A Delsarte–Yudin test of the axes through a cyclic code of length 28 and dimension 6 over GF(2) as a ground state of 1/r⁴ on ℝP²⁷

N = 32 undirected axes in ℝ²⁸ act as classical particles. Two at an angle θ have the distance r = sin θ. The energy E sums 1/r⁴ over all 496 pairs, and E₀ is its minimum. The candidate is the axes through the sequences of length 28 over GF(2) that obey the linear recurrence with characteristic polynomial z⁶ + z⁵ + z³ + 1, with each symbol replaced by ±1 and the whole vector normalized.

Bounds are rounded outwards (lower ones down, upper ones up). Unlike other decimals, differences from a bound (also as percentages) use its printed value.

Words that differ in w places have the inner product 1 − (1/14)w. The code is linear, and listing it gives each word's partners as 7 at w = 12, 48 at w = 14, 7 at w = 16, 1 at w = 28. Opposite points share an axis, so the counts at ± each inner product are added and halved.

With t = cos²θ, a pair has f(t) = 1/(1 − t)². The zonal polynomials of ℝP²⁷ are P₁ = (28t − 1)/27, P₂ = (320t² − 60t + 1)/261, P₃ = (13056t³ − 5440t² + 480t − 5)/8091, … Decimals are calculated from unrounded values, and then rounded.
t | partners n | f | P₁ | P₂ | P₃
0 | 24 | 1 | −1/27 | 1/261 | −5/8091
1/49 | 7 | 2401/2304 | −1/63 | −73/208887 | 0.00032643
So E/N = ½ Σ n f = 72103/4608. The candidate's structure factors S_k = 1 + Σ n P_k are S₁ = 0, S₂ = 32512/29841, S₃ = 0.98745, so it's a 1-design. Any configuration's S_k are sums of squares, and for h = Σ c_k P_k,
2E/N = 32c₀ − h(1) + Σ n (f − h) + Σ_(k≥1) c_k S_k.
A bound needs h ≤ f and c₁, c₂, … ≥ 0.

Interpolating f at its own 0, 1/49, 1/49 gives Newton coefficients 1, 4753/2304, 175273/55296, and h = 266081/245760 + (327677/131072) P₁ + 2.5853053 P₂. It proves E₀/N ≥ 14.238, and misses the candidate by (c₂S₂)/2 ≈ 1.41.

With S₁ = 0 the 31 partners have the mean t = 1/217, so Jensen's inequality suggests a tangent nearby. At t = 1/200, f = 40000/39601 and f′ = 2.0303025, so the tangent is h = 1.0724348 + 1.9577917 P₁. The slack f − h = (40000/7880599)(t − 1/200)²(599 − 400t)/(1 − t)² is nonnegative on [0, 1). Hence E₀/N ≥ (32c₀ − h(1))/2 ≈ (32 × 1.0724348 − 120000/39601)/2, and
15.64384 ≤ E₀/N ≤ 15.64736.

These bounds differ by 0.00352, which is 0.30% of the 1.17 saved over random positions. Of the slack, 26.0% comes from t = 0 and 74.0% from t = 1/49. The candidate is not a ground state: numerical descent reaches a verified E/N ≤ 15.64471, which is below the candidate's E/N by 0.00264, or 75% of the gap. So 15.64384 ≤ E₀/N ≤ 15.64471.